Local energies for hard-core bosons on a tree of eight sites

The bonds ⟨ij⟩ are 1–2, 2–3, 2–4, 4–5, 5–6, 6–7, 6–8. N bosons, at most one to a site, have H = Σ [V nᵢnⱼ − t(bᵢ†bⱼ + bⱼ†bᵢ)]. Enclose the lowest eigenvalue E₀ for
  (a) N = 2; t = 2 on 2–4, 5–6 and 1 elsewhere; V = 2
  (b) N = 2; t = 1; V = −4
  (c) N = 2; t = 1; V = 1

Bounds are rounded outwards (lower ones down, upper ones up). Percentages come from the rounded numbers as printed.

(a) No off-diagonal element is positive, so by Perron–Frobenius some ground state is nonnegative and has every symmetry. Up to the site permutations (1 7 3 8)(2 6)(4 5) and (1 3), the amplitudes (with their weights) are ψ₁ on 11000000 (4), ψ₂ on 10100000 (2), ψ₃ on 10010000 (4), ψ₄ on 10001000 (4), ψ₅ on 10000100 (4), ψ₆ on 10000010 (4), ψ₇ on 01010000 (2), ψ₈ on 01001000 (2), ψ₉ on 01000100 (1), ψ₁₀ on 00011000 (1). The weight w counts the configurations that share an amplitude. H is symmetric for the squared norm Σ wψ², and ⟨H⟩ = Σ wψ(Hψ)/Σ wψ². On the amplitudes, H acts as
  (Hψ)₁ = 2ψ₁ − ψ₂ − 2ψ₃
  (Hψ)₂ = −2ψ₁
  (Hψ)₃ = −2ψ₁ − ψ₄ − ψ₇
  (Hψ)₄ = −ψ₃ − 2ψ₅ − ψ₈
  (Hψ)₅ = −2ψ₄ − 2ψ₆ − ψ₉
  (Hψ)₆ = −2ψ₅
  (Hψ)₇ = −2ψ₃ + 2ψ₇ − ψ₈
  (Hψ)₈ = −2ψ₄ − ψ₇ − 2ψ₉ − 2ψ₁₀
  (Hψ)₉ = −4ψ₅ − 4ψ₈
  (Hψ)₁₀ = −4ψ₈ + 2ψ₁₀
The row sums are −1, −2, −4, −4, −5, −2, −1, −7, −8, −2, so E₀ ≥ −8 (Gershgorin).

For any positive ψ, the lowest level is a weighted average of the entry-by-entry ratios Hψ/ψ, as the overlap of ψ with that nonnegative ground state shows. So the least ratio is a lower bound (Barta), while ⟨H⟩ is an upper bound. ψ = (1, 1, 2, 3, 3, 2, 2, 5, 6, 3) gives Hψ = (−3, −2, −7, −13, −16, −6, −5, −26, −32, −14), with ratios of about −3, −2, −3.5, −4.33, −5.33, −3, −2.5, −5.2, −5.33, −4.67. The least gives E₀ ≥ −16/3 ≥ −5.3334, and ⟨H⟩ = (−12 − 4 − 56 − 156 − 192 − 48 − 20 − 260 − 192 − 42)/(4 + 2 + 16 + 36 + 36 + 16 + 8 + 50 + 36 + 9) = −982/213 ≤ −4.6103.

ψ = (1, 1, 2, 5, 6, 3, 2, 10, 13, 6) gives Hψ = (−3, −2, −9, −24, −29, −12, −10, −50, −64, −28), with ratios of about −3, −2, −4.5, −4.8, −4.83, −4, −5, −5, −4.92, −4.67. The least gives E₀ ≥ −5, and ⟨H⟩ = (−12 − 4 − 72 − 480 − 696 − 144 − 40 − 1000 − 832 − 168)/(4 + 2 + 16 + 100 + 144 + 36 + 8 + 200 + 169 + 36) = −3448/715 ≤ −4.8223.

Hence −5 ≤ E₀ ≤ −4.8223, a gap of 3.7% of the trial energy's depth below the best unsymmetrized configuration (at 0). Numerically (uncertified) E₀ ≈ −4.8468, so the lower bound has 86% of the slack.

(b) Now
  (Hψ)₁ = −4ψ₁ − ψ₂ − ψ₃
  (Hψ)₂ = −2ψ₁
  (Hψ)₃ = −ψ₁ − ψ₄ − ψ₇
  (Hψ)₄ = −ψ₃ − ψ₅ − ψ₈
  (Hψ)₅ = −ψ₄ − 2ψ₆ − ψ₉
  (Hψ)₆ = −2ψ₅
  (Hψ)₇ = −2ψ₃ − 4ψ₇ − ψ₈
  (Hψ)₈ = −2ψ₄ − ψ₇ − ψ₉ − ψ₁₀
  (Hψ)₉ = −4ψ₅ − 2ψ₈
  (Hψ)₁₀ = −2ψ₈ − 4ψ₁₀
The row sums are −6, −2, −3, −3, −4, −2, −7, −5, −6, −6, so E₀ ≥ −7.

ψ = (2, 1, 2, 1, 1, 1, 4, 2, 2, 3) gives Hψ = (−11, −4, −7, −5, −5, −2, −22, −11, −8, −16), with ratios of about −5.5, −4, −3.5, −5, −5, −2, −5.5, −5.5, −4, −5.33. The least gives E₀ ≥ −11/2 = −5.5, and ⟨H⟩ = (−88 − 8 − 56 − 20 − 20 − 8 − 176 − 44 − 16 − 48)/(16 + 2 + 16 + 4 + 4 + 4 + 32 + 8 + 4 + 9) = −44/9 ≤ −4.8888.

ψ = (7, 3, 5, 3, 2, 1, 15, 8, 5, 14) gives Hψ = (−36, −14, −25, −15, −10, −4, −78, −40, −24, −72), with ratios of about −5.14, −4.67, −5, −5, −5, −4, −5.2, −5, −4.8, −5.14. The least gives E₀ ≥ −26/5 = −5.2, and ⟨H⟩ = (−1008 − 84 − 500 − 180 − 80 − 16 − 2340 − 640 − 120 − 1008)/(196 + 18 + 100 + 36 + 16 + 4 + 450 + 128 + 25 + 196) = −5976/1169 ≤ −5.1120.

Hence −5.2 ≤ E₀ ≤ −5.1120, a gap of 7.9% of the trial energy's depth below the best unsymmetrized configuration (at −4). Numerically E₀ ≈ −5.1177, so the lower bound has 94% of the slack.

(c) Now
  (Hψ)₁ = ψ₁ − ψ₂ − ψ₃
  (Hψ)₂ = −2ψ₁
  (Hψ)₃ = −ψ₁ − ψ₄ − ψ₇
  (Hψ)₄ = −ψ₃ − ψ₅ − ψ₈
  (Hψ)₅ = −ψ₄ − 2ψ₆ − ψ₉
  (Hψ)₆ = −2ψ₅
  (Hψ)₇ = −2ψ₃ + ψ₇ − ψ₈
  (Hψ)₈ = −2ψ₄ − ψ₇ − ψ₉ − ψ₁₀
  (Hψ)₉ = −4ψ₅ − 2ψ₈
  (Hψ)₁₀ = −2ψ₈ + ψ₁₀
The row sums are −1, −2, −3, −3, −4, −2, −2, −5, −6, −1, so E₀ ≥ −6.

ψ = (1, 1, 1, 2, 2, 1, 1, 3, 4, 2) gives Hψ = (−1, −2, −4, −6, −8, −4, −4, −11, −14, −4), with ratios of about −1, −2, −4, −3, −4, −4, −4, −3.67, −3.5, −2. The least gives E₀ ≥ −4, and ⟨H⟩ = (−4 − 4 − 16 − 48 − 64 − 16 − 8 − 66 − 56 − 8)/(4 + 2 + 4 + 16 + 16 + 4 + 2 + 18 + 16 + 4) = −145/43 ≤ −3.3720.

ψ = (1, 1, 3, 5, 7, 4, 3, 8, 12, 4) gives Hψ = (−3, −2, −9, −18, −25, −14, −11, −29, −44, −12), with ratios of about −3, −2, −3, −3.6, −3.57, −3.5, −3.67, −3.625, −3.67, −3. The least gives E₀ ≥ −11/3 ≥ −3.6667, and ⟨H⟩ = (−12 − 4 − 108 − 360 − 700 − 224 − 66 − 464 − 528 − 48)/(4 + 2 + 36 + 100 + 196 + 64 + 18 + 128 + 144 + 16) = −419/118 ≤ −3.5508.

Hence −3.6667 ≤ E₀ ≤ −3.5508, a gap of 3.3% of the trial energy's depth below the best unsymmetrized configuration (at 0). Numerically E₀ ≈ −3.5639, so the lower bound has 89% of the slack.